A sum of squares for two coupled anharmonic coordinates

(a) A particle in two dimensions has H = −∇² + V with V = x⁴/4 + x³y/4 + 4y⁴ + x² (ħ²/2m = 1). E₀ is its lowest energy. Enclose E₀ between a sum of squares and a Gaussian.
(b) As in (a), with V = x⁴/2 + x³y/4 + 4y⁴ + x².
(c) As in (a), with V = 4x⁴ + x³y/4 + 4y⁴ + x².

Bounds are rounded outwards (lower ones down, upper ones up). Gaps and percentages come from the rounded numbers as printed.

(a) For any real vector field W, H = ΣAᵢ†Aᵢ + U with Aᵢ = ∂ᵢ + Wᵢ and U = V + div W − |W|². So E₀ ≥ min U.

W = (6x/5, 6y/5) has div W = 12/5 and |W|² = 36x²/25 + 36y²/25, so
  U = x⁴/4 + x³y/4 + 4y⁴ − 11x²/25 − 36y²/25 + 12/5
    = (1/4)(x² + xy/2 − y² − 22/25)² + (15/4)(xy/30 + y² − 94/375)² + (13/30)(xy + 106/325)² + 15638/8125
and E₀ ≥ 15638/8125 > 1.92.

W = (x, 3y/2) has div W = 5/2 and |W|² = x² + 9y²/4, so
  U = x⁴/4 + x³y/4 + 4y⁴ − 9y²/4 + 5/2
    = (1/4)(x² + xy/2 − y²)² + (15/4)(xy/30 + y² − 3/10)² + (13/30)(xy + 9/104)² + 3593/1664
and E₀ ≥ 3593/1664 > 2.15.

Upper bound. Let ψ² be Gaussian with covariance C = [[α, κ], [κ, β]] and mean 0, so that its kinetic energy is tr C⁻¹/4. Here ⟨V⟩ = 3α²/4 + 3ακ/4 + 12β² + α. With α = 2/5, β = 1/5 and κ = 0, E₀ ≤ (5/8 + 5/4) + (3/25 + 12/25 + 2/5) = 23/8 < 2.88.

So 2.15 ≤ E₀ ≤ 2.88, a gap of 26% of the zero-point energy. Numerically (uncertified) E₀ ≈ 2.824. On the same scale the lower bounds 1.92 and 2.15 miss it by 32% and 24%, and the upper by 2.0%.

(b) W = (4x/3, 4y/3) has div W = 8/3 and |W|² = 16x²/9 + 16y²/9, so
  U = x⁴/2 + x³y/4 + 4y⁴ − 7x²/9 − 16y²/9 + 8/3
    = (1/2)(x² + xy/4 − y²/2 − 7/9)² + (31/8)(xy/62 + y² − 26/93)² + (29/62)(xy + 64/261)² + 1592/783
and E₀ ≥ 1592/783 > 2.03.

W = (5x/4, 3y/2) has div W = 11/4 and |W|² = 25x²/16 + 9y²/4, so
  U = x⁴/2 + x³y/4 + 4y⁴ − 9x²/16 − 9y²/4 + 11/4
    = (1/2)(x² + xy/4 − y²/4 − 9/16)² + (127/32)(xy/127 + y² − 153/508)² + (111/508)(xy + 27/74)² + 163/74
and E₀ ≥ 163/74 > 2.20.

Upper bound. Here ⟨V⟩ = 3α²/2 + 3ακ/4 + 12β² + α. With α = 2/5, β = 1/5 and κ = 0, E₀ ≤ (5/8 + 5/4) + (6/25 + 12/25 + 2/5) = 599/200 < 3.00.

So 2.20 ≤ E₀ ≤ 3.00, a gap of 27% of the zero-point energy. Numerically (uncertified) E₀ ≈ 2.924. On the same scale the lower bounds 2.03 and 2.20 miss it by 31% and 25%, and the upper by 2.6%.

(c) W = (3x/2, 3y/2) has div W = 3 and |W|² = 9x²/4 + 9y²/4, so
  U = 4x⁴ + x³y/4 + 4y⁴ − 5x²/4 − 9y²/4 + 3
    = 4(x² + xy/32 − y²/16 − 5/32)² + (255/64)(xy/510 + y² − 149/510)² + (253/510)(xy + 89/2024)² + 82945/32384
and E₀ ≥ 82945/32384 > 2.56.

Upper bound. Here ⟨V⟩ = 12α² + 3ακ/4 + 12β² + α. With α = 1/5, β = 1/5 and κ = 0, E₀ ≤ (5/4 + 5/4) + (12/25 + 12/25 + 1/5) = 183/50 = 3.66.

So 2.56 ≤ E₀ ≤ 3.66, a gap of 31% of the zero-point energy. Numerically (uncertified) E₀ ≈ 3.586. On the same scale the lower bound misses it by 29%, and the upper by 2.1%.